Charge transfer with six strictly correlated electrons on 11 sites of a triangular lattice

A finite lattice model has six electrons, at most one per site. Along two unit vectors at 60°, the sites are A (1,0), B (2,0), C (3,0), D (4,0), E (1,1), F (2,1), G (3,1), H (4,1), J (1,2), K (3,2), L (0,3):

  A B C D
   E F G H
    J   K
   L

The Coulomb pair energy 36/r is rounded to w = 36, 21, 18, 14, 12, 10, 10 at squared distances r² = 1, 3, 4, 7, 9, 12, 13. For 0 ≤ x ≤ 0.9 the mean occupations are ρ = A 0.1 + x, B 0.7, C 0.9, D 0.4, E 0.6, F 1 − x, G 1 − x, H 0.2, J 0.7, K 0.4, L x. A plan is a mixture of configurations (lists of occupied sites) with these means, and V(x) is the least mean repulsion of any plan.

The pair energies are
   B  C  D  E  F  G  H  J  K  L
A 36 18 12 36 21 14 10 18 10 14
B    36 18 36 36 21 14 21 14 14
C       36 21 36 36 21 18 18 12
D          14 21 36 36 14 21 10
E             36 18 12 36 14 21
F                36 18 36 21 18
G                   36 21 36 14
H                      14 36 10
J                         18 36
K                            14

Lower bounds. For a potential u on the sites, let c be the least of repulsion minus summed u over the 462 configurations. Averaging over a plan gives V(x) ≥ c + Σ u_i ρ_i(x), a line of slope u_A + u_L − u_F − u_G. Each u below is optimal at the stated x, and a configuration that attains c is in brackets.
1. At x = 0, u = (20, 67, 82, 40, 62, 102, 80, 20, 51, 24, 0) has c = 373 − 375 = −2 (ACDFGJ) and Σuρ = 407.2 − 162x, so V ≥ 405.2 − 162x.
2. At x = 0.9, u = (40, 67, 53, 21, 70, 62, 37, 0, 53, 5, 17) has c = 313 − 251 = 62 (ABCDJL) and Σuρ = 287.1 − 42x, so V ≥ 349.1 − 42x.
3. Lines 1 and 2 cross at x ≈ 0.47, where u = (22, 59, 60, 21, 51, 71, 50, 3, 41, 6, 0) has c = 353 − 256 = 97 (ABCFHJ) and Σuρ = 289.2 − 99x, so V ≥ 386.2 − 99x.
4. Lines 1 and 3 cross at x ≈ 0.30, where u = (19, 59, 63, 21, 51, 74, 50, 0, 44, 3, 0) has c = 353 − 259 = 94 (ABCFHJ) and Σuρ = 294.9 − 105x, so V ≥ 388.9 − 105x.
5. Lines 2 and 3 cross at x ≈ 0.65, where u = (37, 68, 54, 22, 65, 64, 38, 0, 48, 5, 11) has c = 313 − 240 = 73 (ABCDJL) and Σuρ = 285.3 − 54x, so V ≥ 358.3 − 54x.
6. Lines 1 and 4 cross at x ≈ 0.29, where u = (26, 72, 84, 41, 65, 103, 79, 21, 52, 24, 0) has c = 404 − 416 = −12 (ABCFGJ) and Σuρ = 416.2 − 156x, so V ≥ 404.2 − 156x.
7. Lines 3 and 5 cross at x = 0.62, where u = (30, 61, 55, 22, 58, 65, 47, 0, 40, 6, 3) has c = 347 − 254 = 93 (ABCEGL) and Σuρ = 281.2 − 79x, so V ≥ 374.2 − 79x.
8. Lines 2 and 5 cross at x ≈ 0.77, where u = (36, 67, 53, 21, 66, 62, 37, 0, 49, 5, 13) has c = 313 − 239 = 74 (ABCDJL) and Σuρ = 281.5 − 50x, so V ≥ 355.5 − 50x.
9. Lines 1 and 6 cross at x ≈ 0.17, where u = (22, 68, 83, 41, 64, 102, 79, 21, 51, 24, 0) has c = 373 − 378 = −5 (ACDFGJ) and Σuρ = 409.8 − 159x, so V ≥ 404.8 − 159x.
10. Lines 5 and 7 cross at x ≈ 0.64, where u = (37, 68, 55, 22, 65, 65, 40, 0, 47, 6, 10) has c = 347 − 275 = 72 (ABCEGL) and Σuρ = 288.9 − 58x, so V ≥ 360.9 − 58x.
11. Lines 1 and 9 cross at x ≈ 0.13, where u = (21, 68, 83, 41, 63, 102, 80, 21, 51, 24, 0) has c = 373 − 378 = −5 (ACDFGJ) and Σuρ = 410.1 − 161x, so V ≥ 405.1 − 161x.

Upper bounds. At both ends, and wherever the highest line changes, a plan attains it:
x = 0: 0.3 BCEFGK + 0.2 BCFGHJ + 0.2 CDEFGJ + 0.1 ACDFGJ + 0.1 BCFGJK + 0.1 BDEFGJ costs 0.3·415 + 0.2·400 + 0.2·415 + 0.1·373 + 0.1·404 + 0.1·400 = 405.2.
Lines 1 and 11, x = 0.1: 0.2 ACDFGJ + 0.2 BCEFGK + 0.1 BCDFJK + 0.1 BCEFGL + 0.1 BCEGJK + 0.1 BCFGHJ + 0.1 BDEFGJ + 0.1 CEFGHJ costs 0.2·373 + 0.2·415 + 0.1·364 + 0.1·391 + 0.1·364 + 0.1·400 + 0.1·400 + 0.1·395 = 389.
Lines 11 and 9, x = 0.3/2 = 0.15: 0.15 ACDFGJ + 0.15 BCDFJK + 0.15 BCEFGK + 0.15 BCEFGL + 0.1 ACFGHJ + 0.1 BCEGJK + 0.1 BDEFGJ + 0.05 BCEGHJ + 0.05 CEFGHJ costs 0.15·373 + 0.15·364 + 0.15·415 + 0.15·391 + 0.1·353 + 0.1·364 + 0.1·400 + 0.05·361 + 0.05·395 = 380.95.
Lines 9 and 6, x = 0.6/3 = 0.2: 0.2 BCEFGL + 0.1 ACDFGJ + 0.1 ACDFJK + 0.1 ACFGHJ + 0.1 BCDFJK + 0.1 BCEFGK + 0.1 BCEGHJ + 0.1 BCEGJK + 0.1 BDEFGJ costs 0.2·391 + 0.1·373 + 0.1·318 + 0.1·353 + 0.1·364 + 0.1·415 + 0.1·361 + 0.1·364 + 0.1·400 = 373.
Lines 6 and 4, x = 15.3/51 = 0.3: 0.3 ACDFJK + 0.3 BCEFGL + 0.2 BCEGHJ + 0.1 ABDFGJ + 0.1 BCEGJK costs 0.3·318 + 0.3·391 + 0.2·361 + 0.1·361 + 0.1·364 = 357.4.
Lines 4 and 3, x = 2.7/6 = 0.45: 0.15 ABCGJL + 0.15 ACDFJK + 0.15 ACEFGL + 0.15 BCDEJK + 0.15 BCEFHL + 0.1 ABDFGJ + 0.1 BCEGJK + 0.05 BCEGHJ costs 0.15·329 + 0.15·318 + 0.15·351 + 0.15·335 + 0.15·341 + 0.1·361 + 0.1·364 + 0.05·361 = 341.65.
Lines 3 and 7, x = 12/20 = 0.6: 0.3 ABCGJL + 0.3 BCDEJK + 0.2 ACEFHL + 0.1 ABDFJK + 0.1 ACEFGL costs 0.3·329 + 0.3·335 + 0.2·304 + 0.1·317 + 0.1·351 = 326.8.
Lines 7 and 10, x = 13.3/21 = 19/30: 1/3 ABCGJL + 4/15 BCDEJK + 0.2 ACEFHL + 1/15 ABDFJK + 1/15 ACEFKL + 1/30 ABDEGJ + 1/30 ACDEFL costs (1/3)·329 + (4/15)·335 + 0.2·304 + (1/15)·317 + (1/15)·310 + (1/30)·351 + (1/30)·326 = 1945/6.
Lines 10 and 5, x = 2.6/4 = 0.65: 0.35 ABCGJL + 0.2 ACEFHL + 0.2 BCDEJK + 0.05 ABCEJK + 0.05 ABDFJK + 0.05 ACDEFL + 0.05 ACDEJK + 0.05 BDEFKL costs 0.35·329 + 0.2·304 + 0.2·335 + 0.05·350 + 0.05·317 + 0.05·326 + 0.05·304 + 0.05·308 = 323.2.
Lines 5 and 8, x = 2.8/4 = 0.7: 0.3 ABCGJL + 0.2 ACEFHL + 0.1 ABCDJL + 0.1 ABCEJK + 0.1 ACDEJK + 0.1 BCDEJK + 0.1 BDEFKL costs 0.3·329 + 0.2·304 + 0.1·313 + 0.1·350 + 0.1·304 + 0.1·335 + 0.1·308 = 320.5.
Lines 8 and 2, x = 6.4/8 = 0.8: 0.2 ABCGJL + 0.2 ACEFHL + 0.1 ABCDJL + 0.1 ABCEKL + 0.1 ABCJKL + 0.1 ABDEJK + 0.1 ACDEJK + 0.1 BCDEJL costs 0.2·329 + 0.2·304 + 0.1·313 + 0.1·314 + 0.1·297 + 0.1·318 + 0.1·304 + 0.1·343 = 315.5.
x = 0.9: 0.2 ABCEKL + 0.2 ACDEJL + 0.1 ABCDJL + 0.1 ABCGJL + 0.1 ABCHJL + 0.1 ABCJKL + 0.1 ABDEJK + 0.1 ACEFHL costs 0.2·314 + 0.2·316 + 0.1·313 + 0.1·329 + 0.1·292 + 0.1·297 + 0.1·318 + 0.1·304 = 311.3.
Mixing neighbouring plans attains it in between, so V is exact throughout. Its greatest sag below its end-to-end chord is 16.6, and relative to that the largest gap was 63% with 2 lines, 8.4% with 3 or 4, 4.3% with 5, 2.4% with 6, 1.6% with 7, 0.60% with 8, 0.34% with 9 and 0.20% with 10.

At a kink two potentials are optimal, so their difference stops a combination of counts n from fluctuating:
x | slope | in every optimal plan
0.1 | −162 → −161 | n(FGJKL) = 3
0.15 | −161 → −159 | n(AE) − n(G) = 0
0.2 | −159 → −156 | 4n(AB) + n(CEFJ) = 7
0.3 | −156 → −105 | 21n(L) + 14n(A) + 13n(J) + 8n(B) + 7n(E) + n(D) − 8n(FG) = 20, and also n(AE) = 1
0.45 | −105 → −99 | n(AHK) − n(CFJ) = −1
0.6 | −99 → −79 | 11n(A) + 10n(E) + 6n(L) + 5n(B) + 4n(D) + 3n(K) + 2n(J) − 2n(C) − 3n(F) = 22, and also n(KL) = 1
19/30 | −79 → −58 | n(ABEJL) − n(G) = 3
0.65 | −58 → −54 | n(JL) − n(CFK) − 2n(G) = −1
0.7 | −54 → −50 | 3n(L) + 2n(EJ) + n(HK) − n(F) = 5, and also n(EJL) = 2
0.8 | −50 → −42 | n(AEJL) = 3
For any bias b between −156 and −105, V(x) − bx is least at x = 0.3.